46 particles with the logarithmic repulsion −ln r in a periodic 2D cell

46 identical classical particles lie in a periodic cell of area 46, which is a 1 : 2 rectangle. They and their images interact by v(r) = −ln r, in a uniform neutralizing background. Enclose e₀, the least value of the energy per particle e.

Bounds, including those on the frustration, are rounded outwards (lower ones down, upper ones up). Gaps come from the printed bounds.

The edges are 4.796, 9.592, and the wave exp(2πik·x) with indices (n₁ n₂) has k² = q/92, where q = 4n₁² + n₂². Take Ewald's split v = s + w with s = ½E₁(πr²), and let a hat denote the Fourier transform. Then e = b + ½ Σ s(r) + ½ Σ m ŵ(k). The first sum is over a particle's partners and images, averaged over particles, and the second over k ≠ 0, with m = |Σ exp(2πik·x)|²/2116. The constant is b = [−ŝ(0) − w(0)]/2 = −0.680486. Both sums are nonnegative, so e₀ ≥ −0.6805.

A Bravais lattice fits if its reciprocal basis has integer indices with determinant ±46. The best found are:
basis | q | first three r (partners) | ½ Σ s | ½ Σ m ŵ | e, at most
(4 −6) (1 10) | 100, 104 | 1.043 (2), 1.063 (2), 1.123 (2) | 0.00913 | 0.01126 | −0.66009
(4 −5) (2 9) | 89, 97 | 0.984 (2), 1.027 (2), 1.319 (2) | 0.01099 | 0.01381 | −0.65568
(1 9) (5 −1) | 85, 101 | 0.961 (2), 1.048 (2), 1.335 (2) | 0.01144 | 0.01445 | −0.65459
(3 −7) (4 6) | 85, 100 | 0.961 (2), 1.043 (2), 1.371 (2) | 0.01154 | 0.01459 | −0.65435
None of 304 numerical descents beats the first.

Following Delsarte and Yudin, move a function g(x) = Σ g_k cos(2πk·x)/46 from the first sum to the second. Both stay nonnegative if g lies below s summed over images and g_k ≥ −ŵ(k), and the bound rises by [g₀ − g(0)]/2. Linear programs find g, and Taylor bounds on boxes prove the inequality. Gaps are relative to the 0.0204 between b and the upper bound. Unused waves have g_k = 0, so their ½ Σ m ŵ is dropped, which is listed for the best trial on the same scale. The relaxed (dual) optimum can give an unused wave an impossible m ≤ −0.002, and the first with k² < 5.5 is named.
q up to | waves | lower bound | gap | dropped | violated | seconds
29 | 46 | −0.6792 | 94% | 55% | m(2 4) = −0.84 | 0.2
61 | 92 | −0.6734 | 65% | 55% | m(0 8) = −0.13 | 0.3
101 | 162 | −0.6718 | 57% | 32% | m(4 8) = −0.034 | 0.5
205 | 326 | −0.66064 | 2.7% | under 0.1% | m(4 12) = −0.18 | 0.7 (second of two passes)
305 | 482 | −0.66041 | 1.6% | under 0.1% | m(7 11) = −0.049 | 2.5
461 | 722 | −0.66040 | 1.5% | under 0.1% | m(9 12) = −0.055 | 5.0
So −0.66040 ≤ e₀ ≤ −0.66009.

Some waves of the best certificate, with m averaged over those related by symmetry (uncertified; 0 means zero within the solvers' tolerance):
indices | number | q | k | ŵ | ŵ + g_k | m, relaxed | m, trial
(0 1) | 2 | 1 | 0.104 | 14.2 | 14.2 | 0 | 0
(0 2) | 2 | 4 | 0.209 | 3.19 | 3.19 | 0 | 0
(1 0) | 2 | 4 | 0.209 | 3.19 | 3.19 | 0 | 0
(1 9) | 4 | 85 | 0.961 | 0.00945 | 0.0014 | 0 | 0
(3 7) | 4 | 85 | 0.961 | 0.00945 | 0.0014 | 0 | 0
(4 5) | 4 | 89 | 0.984 | 0.00788 | 0.00063 | 0 | 0
(2 9) | 4 | 97 | 1.027 | 0.00550 | 0 | 0.021 | 0
(0 10) | 2 | 100 | 1.043 | 0.00481 | 0 | 0.0039 | 0
(3 8) | 4 | 100 | 1.043 | 0.00481 | 0 | 0.16 | 0
(4 6) | 4 | 100 | 1.043 | 0.00481 | 0 | 0.11 | 0.50
(5 0) | 2 | 100 | 1.043 | 0.00481 | 0 | 0.030 | 0
(5 1) | 4 | 101 | 1.048 | 0.00461 | 0 | 0.0087 | 0
(1 10) | 4 | 104 | 1.063 | 0.00404 | 0 | 0.36 | 0.50
(5 2) | 4 | 104 | 1.063 | 0.00404 | 0 | 0.12 | 0
(5 3) | 4 | 109 | 1.088 | 0.00325 | 0 | 0.32 | 0
(4 7) | 4 | 113 | 1.108 | 0.00273 | 0 | 0.28 | 0
(2 10) | 4 | 116 | 1.123 | 0.00240 | 0 | 0.10 | 0
(5 4) | 4 | 116 | 1.123 | 0.00240 | 1.8×10⁻⁵ | 0 | 0.50
(3 9) | 4 | 117 | 1.128 | 0.00230 | 0 | 0.0021 | 0
(0 11) | 2 | 121 | 1.147 | 0.00194 | 0.00018 | 0 | 0
Over all waves, and from unrounded values, the trial's ½ Σ (ŵ + g_k) m is 12% of the gap, with 6% from (5 4), and its pairs' s − g is the rest.

The infinite triangular crystal has e = −0.660559. This cell provably frustrates it, by between 0.00015 and 0.00047 per particle.